Enclosing the natural occupation numbers of the triplet As⁻ ion

As⁻ is a free ion. Ĥ is the Coulomb Hamiltonian of 6 electrons (28 more are frozen) in 9 orbitals: 4s² 4p⁴ of Hartree–Fock (ROHF) in aug-cc-pVDZ, and the 5 virtual combinations with the largest summed exchange integrals with them. Its rounded integrals define a finite-basis problem, not the continuum one. Energies are in mEh, with totals counted from E(ROHF) = −2234.154 Eh. The spin-averaged Fock levels are 4s −442, 4p −42/78 and 4d 909/911/912. Percentages are uncertified weights of vectors in excitations i → a of the ROHF determinant (only the largest are listed).

ψ is the lowest of 429 ³B₁g states (in D₂h), and n₁ ≥ … ≥ n₉ are the eigenvalues of its spin-summed one-electron density matrix. Given sharp floors L under its energy and β under the next level, bound them from the energies E and occupations of trial states φ: configuration interaction truncated by excitation rank. Bounds are rounded outwards. Widths are taken from the printed bounds; other table entries, intermediate steps and diagnostics use unrounded values.

As an exception, sums of occupations come from their rounded bounds. The margin (±) from Weyl's inequality is rounded up.

The second ³B₁g level (89% 4s → 4d), rounded down, is β = 843. A verified Cholesky factorization of Ĥ − β plus a rank-one term proves that only ψ lies below it (this step needs the whole matrix, and is not timed below). A converged Temple bound gives L ≈ −50.817. By Eckart, the angle between φ and ψ has sin²θ ≤ (E − L)/(β − L). Half of any orbital's occupation is a probability, sin²α, and no measurement separates two states by more than their angle, so α moves by at most θ. By min–max this holds for each n_k.

CISD lies 1.2694 above L, so θ ≤ arcsin √(1.2694/893.817) ≈ 0.03770. Its n₅ = 0.0107 has α = 0.0730, so ψ's lies between 2 sin²(0.0730 − θ) and 2 sin²(0.0730 + θ), in [0.002, 0.025]. Its n₂ = 1.9775 has α = 1.4646, so ψ's lies between 2 sin²(1.4646 − θ) and 2 sin²(1.4646 + θ), in [1.958, 1.991]. Weyl's inequality with the trace distance gives only n₅ = 0.0107 ± 0.0754, which does not even prove it positive. The last column divides by the uncertified true n₅ = 0.0114.
φ | dimension | ms to find φ | E − L | θ ≤ | true θ (uncertified) | n₂ of φ | of ψ | n₅ of φ | of ψ | width/n₅
ROHF | 1 | <0.1 | 50.8 | 0.241 | 0.19 | 2 | [1.886, 2] | 0 | [0, 0.114] | 10
CIS | 7 | 0.2 | 39.8 | 0.213 | 0.17 | 1.9897 | [1.842, 2] | 0.0065 | [0, 0.143] | 13
CISD | 52 | 0.4 | 1.27 | 0.0377 | 0.023 | 1.9775 | [1.958, 1.991] | 0.0107 | [0.002, 0.025] | 2.0
CISDT | 207 | 2 | 0.314 | 0.0188 | 0.011 | 1.9761 | [1.967, 1.984] | 0.0112 | [0.006, 0.018] | 1.1
CISDTQ | 369 | 6 | 0.00374 | 0.00205 | 0.0010 | 1.9758 | [1.9749, 1.9767] | 0.0114 | [0.0108, 0.0121] | 0.11
CISDTQ5 | 417 | 8 | 0.000196 | 0.000469 | 0.00020 | 1.9758 | [1.97559, 1.97601] | 0.0114 | [0.01130, 0.01159] | 0.025

With CISDTQ5's θ ≤ 0.000469:
occupation | φ's natural orbital | in φ | α | in ψ
n₁ | 100% 4p | 1.97655 | 1.46229 | [1.97634, 1.97675]
n₂ | 100% 4s | 1.97580 | 1.46057 | [1.97559, 1.97601]
n₃, n₄ | 100% 4p | 0.99781 | 0.78431 | [0.9968, 0.9988]
n₅ | 100% 4d | 0.01144 | 0.07571 | [0.01130, 0.01159]
n₆, n₇ | 100% 4d | 0.01068 | 0.07315 | [0.01054, 0.01082]
n₈, n₉ | 100% 4d | 0.00961 | 0.06937 | [0.00947, 0.00974]

The weak occupations, from n₅ on, add up to [0.0513, 0.0528], while 6 less the others gives [0.0496, 0.0545]. Between 0.02 and 1.98, a common rule for choosing active orbitals, lie n₁ to n₄, and provably no others. Lowering L by 0.1 would widen n₅ to [0.0084, 0.0149], by 1 to [0.003, 0.024] and by 10 to [0, 0.065].